Ground state of a quantum graph with three independent loops and six Dirichlet ends

The wires are AB, AC, AD, AF, BE, CF, CH, DG, EG, GH, BO, DO, EO, FO, GO, HO of length 1. On each, the Hamiltonian is −d²/dx². At an end marked O, ψ = 0. At the vertices A to H, ψ is continuous and its outgoing slopes add up to zero. Bound the lowest level λ₁.

Bounds are rounded outwards (lower ones down, upper ones up), and the tabulated energies are rounded up. Gaps come from the printed bounds.

The total length is 16, and every point has two routes to O that share no wire, so rearrangement onto an interval gives λ₁ ≥ π²/256 ≥ 0.0385.

The torsion function w solves −w″ = 1. Its vertex values, named after the vertices, obey Σ(own − neighbour's)/ℓ = Σℓ/2, summed over a vertex's wires, of lengths ℓ:

4A − B − C − D − F = 2
−2A + 6B − 2E = 3
−2A + 6C − 2F − 2H = 3
−2A + 6D − 2G = 3
−2B + 6E − 2G = 3
−2A − 2C + 6F = 3
−D − E + 4G − H = 2
−2C − 2G + 6H = 3

So (A, B, C, D, E, F, G, H) = (1788, 1278, 1845, 1313, 1143, 1512, 1248, 1332)/602.

wire | ℓ | w, with x from the first end | maximum | ∫w | ∫w²
AB | 1 | 894/301 − 209x/602 − x²/2 | 2.970 at A | 2.630 | 6.977
AC | 1 | 894/301 + 179x/301 − x²/2 | 3.147 at x = 179/301 | 3.101 | 9.617
AD | 1 | 894/301 − 87x/301 − x²/2 | 2.970 at A | 2.659 | 7.123
AF | 1 | 894/301 + 25x/602 − x²/2 | 2.971 at x = 25/602 | 2.824 | 7.995
BE | 1 | 639/301 + 83x/301 − x²/2 | 2.161 at x = 83/301 | 2.094 | 4.391
CF | 1 | 1845/602 − 16x/301 − x²/2 | 3.065 at C | 2.872 | 8.273
CH | 1 | 1845/602 − 106x/301 − x²/2 | 3.065 at C | 2.722 | 7.471
DG | 1 | 1313/602 + 118x/301 − x²/2 | 2.258 at x = 118/301 | 2.210 | 4.888
EG | 1 | 1143/602 + 29x/43 − x²/2 | 2.126 at x = 29/43 | 2.069 | 4.286
GH | 1 | 624/301 + 55x/86 − x²/2 | 2.278 at x = 55/86 | 2.226 | 4.959
BO | 1 | 639/301 − 977x/602 − x²/2 | 2.123 at B | 1.145 | 1.688
DO | 1 | 1313/602 − 506x/301 − x²/2 | 2.181 at D | 1.174 | 1.776
EO | 1 | 1143/602 − 421x/301 − x²/2 | 1.899 at E | 1.033 | 1.368
FO | 1 | 108/43 − 173x/86 − x²/2 | 108/43 at F | 1.339 | 2.320
GO | 1 | 624/301 − 947x/602 − x²/2 | 2.073 at G | 1.120 | 1.614
HO | 1 | 666/301 − 1031x/602 − x²/2 | 2.213 at H | 1.190 | 1.825

For a positive function, the least value of −w″/w is a lower bound (Barta), so λ₁ ≥ 1/max w ≥ 0.3177. As a trial state, w gives λ₁ ≤ ∫w/∫w² ≈ 32.41/76.57, at most 0.4233.

Grounding one more vertex (ψ = 0 there) gives a lowest level of at most λ₂. The new torsion function peaks at 1.528 for A, 2.492 for B, 13/8 for C, 2.414 for D, 2.773 for E, 1.806 for F, 2.515 for G and 2.339 for H. With A grounded it has B = 151/163, C = 415/326, D = 949/978, E = 417/326, F = 452/489, G = 230/163, H = 682/489 and peaks on GH, so Barta gives λ₂ ≥ 0.654.

With more digits, the energy of w is 32.4073/76.5702 ≈ 0.42324, and its variance is 16/76.5702 − 0.42324² ≈ 0.02983. Temple's bound is 0.42324 − 0.02983/(0.654 − 0.42324), so λ₁ ≥ 0.2939, no better than Barta's 0.3177. Each further step solves −v″ = w and replaces w by v. The table gives its energy and variance, and Temple's bound both with λ₂ ≥ 0.654 and with λ₂ ≥ 1.22, which an exact count of levels proves.

step | upper | variance | lower, with 0.654 | with 1.22 | smaller gap/upper | time so far
1 | 0.423236 | 0.02983 | 0.2939 | 0.3857 | 8.9% | <1 ms
2 | 0.415712 | 0.000621 | 0.41310 | 0.41493 | 0.19% | 3 ms
3 | 0.4150781 | 6.58×10⁻⁵ | 0.414802 | 0.414996 | 0.020% | 6 ms
4 | 0.41500623 | 7.54×10⁻⁶ | 0.4149746 | 0.4149968 | 0.0023% | 8 ms